Spin conditions in density-matrix bounds: NCCO with C1–O at 2.3 Å, (5e, 5o)

The model geometry is planar Cs, with these bond lengths in Å: C1–O 1.17; C1–C2 1.41; C2–N 1.17. Angles: O–C1–C2 138°, N–C2–C1 167°. Dihedral: O–C1–C2–N 180°. From there C1–O is set to 2.3 Å, the pieces moving rigidly. H is the Coulomb Hamiltonian of 5 electrons in the 5 natural orbitals of a ²A′ CASSCF/cc-pVDZ solution, with 11 inner orbitals (10 a′, 1 a″) kept full. This finite model is defined by its integrals in double precision, and its lower bounds say nothing about the continuum.

Orbitals (Cs labels; main atomic weights):
1 (a′): σ(C1–O); O 2p 47%, C1 2p 29%
2 (a″): π(C1–O); O 2p 53%, C1 2p 42%
3 (a′): on C1; C1 2p 59%, C1 2s 22%
4 (a″): π*(C1–O); C1 2p 48%, O 2p 47%
5 (a′): σ*(C1–O); C1 2p 48%, O 2p 41%

The determinant Φ with occupations |22100⟩ and unpaired spins up lies at −204.4726 hartree. E is H's lowest doublet eigenvalue, in millihartree (mEh) from there, and −E will be called the correlation energy. How much does each way of imposing the spin tighten the lower bound, and can the bounds order the doublet and the quartet of this H?

Energy bounds are rounded outwards (lower ones down, upper ones up). The gaps and percentages that follow come from the printed numbers.

⟨H⟩ is linear in the one- and two-electron density matrices (the moments), so its minimum under conditions that every state obeys is a lower bound, here certified in interval arithmetic. The minimizing moments are called the optimum. With annihilators a, occupations n = a†a and their total N, ⟨B†B⟩ ≥ 0 for any linear combination B of monomials aa (D), a†a† (Q) or a†a (G). For aaa (T1) or a†aa (T2), the three-electron terms cancel in ⟨B†B + BB†⟩ ≥ 0. T2′ is ⟨B†B + CC†⟩ ≥ 0, where C is of type a†aa and B adds single annihilators to it.

Full CI (39 ²A′ functions) gives a state Ψ with the leading weights |22100⟩ 0.380, |20120⟩ 0.221, |11111⟩ 0.087, |21110⟩ 0.057, |02102⟩ 0.056, |00122⟩ 0.046 and occupations 1.528, 1.174, 1.000, 0.825, 0.473. With such a weight, Φ may lie well above the Hartree–Fock determinant, which would make relative gaps look smaller. Ψ proves E ≤ −340.998 and is numerically exact, so a lower bound's gap to that is its own slack. The lowest quartet (⁴A′, led by |21110⟩ 0.695, |01112⟩ 0.097) is at most −337.784 and the lowest sextet (⁶A′, led by |11111⟩ 1.00) is at most −301.2.

With only ⟨X(N − 5)⟩ = 0, for X = 1 or a†a, every spin is admitted. ⟨X(S_z − 1/2)⟩ = 0 admits every S ≥ 1/2. ⟨S²⟩ = 3/4 can also be put on spin-averaged moments. One can also fix ⟨S²⟩ together with any S_z of the doublet. In the top component, S_z = 1/2, which is Ψ's and has 3 ↑ and 2 ↓ electrons, ⟨S₋S₊⟩ = 3/4 − 1/2×3/2 = 0, so ⟨XS₊⟩ = 0 as well.

Lower bounds on E, with gaps over the correlation energy:
imposed | moments | DQG | DQG+T1 | DQG+T1+T2′ | seconds | ⟨S²⟩ at DQG
no spin | 106 | −353.86 (3.8%) | −347.36 (1.9%) | −343.44 (0.72%) | 0.02/0.03/0.1 | 1.75
S², averaged | 106 | −353.57 (3.7%) | −347.36 (1.9%) | −343.43 (0.71%) | 0.02/0.03/0.1 | 0.75
S_z = 1/2 alone | 249 | −351.75 (3.2%) | −344.48 (1.0%) | −342.498 (0.44%) | 0.05/0.09/0.4 | 1.86
S², S_z = 1/2, S₊ | 249 | −348.87 (2.3%) | −343.18 (0.64%) | −342.106 (0.32%) | 0.06/0.09/0.4 | 0.75

The top component closes 37% of the averaged DQG gap.

With S_z = 1/2 alone, the DQG optimum breaks ⟨XS₊⟩ = 0 for X = a†₃↓a₃↑.
term of XS₊ | Ψ | that optimum
a†₁↑a†₃↓a₃↑a₁↓ | 0.000 | −0.001
a†₂↑a†₃↓a₃↑a₂↓ | −0.026 | 0.107
n₃↓ − n₃↑n₃↓ | 0.049 | 0.199
a†₃↓a†₄↑a₄↓a₃↑ | −0.023 | 0.097
a†₃↓a†₅↑a₅↓a₃↑ | 0.000 | 0.021
sum | 0.000 | 0.423

Even in the top component, the DQG optimum violates T1, for example on orbitals 1 [σ(C1–O)], 4 [π*(C1–O)] and 5 [σ*(C1–O)]. For B = a₅↑a₄↑a₁↓ (braces are anticommutators), {B†, B} = n₁↓n₄↑n₅↑ + (1−n₁↓)(1−n₄↑)(1−n₅↑) = 1 − n₁↓ − n₄↑ − n₅↑ + n₁↓n₄↑ + n₁↓n₅↑ + n₄↑n₅↑ has the mean 0.020 in Ψ, but −0.013 in that optimum. Alone, this inequality gives E ≥ −348.84, closing 0.4% of the gap.

There too, the DQG optimum violates T2, for example on orbitals 1 [σ(C1–O)], 2 [π(C1–O)] and 5 [σ*(C1–O)]. For B = a†₂↑a₅↑a₁↓, {B†, B} = n₁↓(1−n₂↑)n₅↑ + (1−n₁↓)n₂↑(1−n₅↑) = n₂↑ − n₁↓n₂↑ + n₁↓n₅↑ − n₂↑n₅↑ has the mean 0.020 in Ψ, but −0.012 in that optimum. Alone, this inequality gives E ≥ −348.84, closing 0.4% of the gap.

With averaged moments, the DQG optimum violates T1, for example on orbitals 1 [σ(C1–O)], 4 [π*(C1–O)] and 5 [σ*(C1–O)]. For B = a₅↑a₄↑a₁↑, {B†, B} = n₁↑n₄↑n₅↑ + (1−n₁↑)(1−n₄↑)(1−n₅↑) = 1 − n₁↑ − n₄↑ − n₅↑ + n₁↑n₄↑ + n₁↑n₅↑ + n₄↑n₅↑ has the mean 0.024 in the averaged Ψ, but −0.019 in that optimum.

The quartet is bounded with averaged moments and ⟨S²⟩ = 15/4. With the top component's bounds and the two trial energies, that encloses its height above the doublet.
conditions | quartet ≥ | at least | at most
DQG | −350.83 | −350.83 − (−340.998) = −9.832 | −337.784 − (−348.87) = 11.086
DQG+T1 | −338.870 | −338.870 − (−340.998) = 2.128 | −337.784 − (−343.18) = 5.396
DQG+T1+T2′ | −338.256 | −338.256 − (−340.998) = 2.742 | −337.784 − (−342.106) = 4.322
DQG+T1 proves that the doublet is the lower of the two in these orbitals, and the last rung pins the splitting to a width of 1.580, or 49% of the trial energies' difference.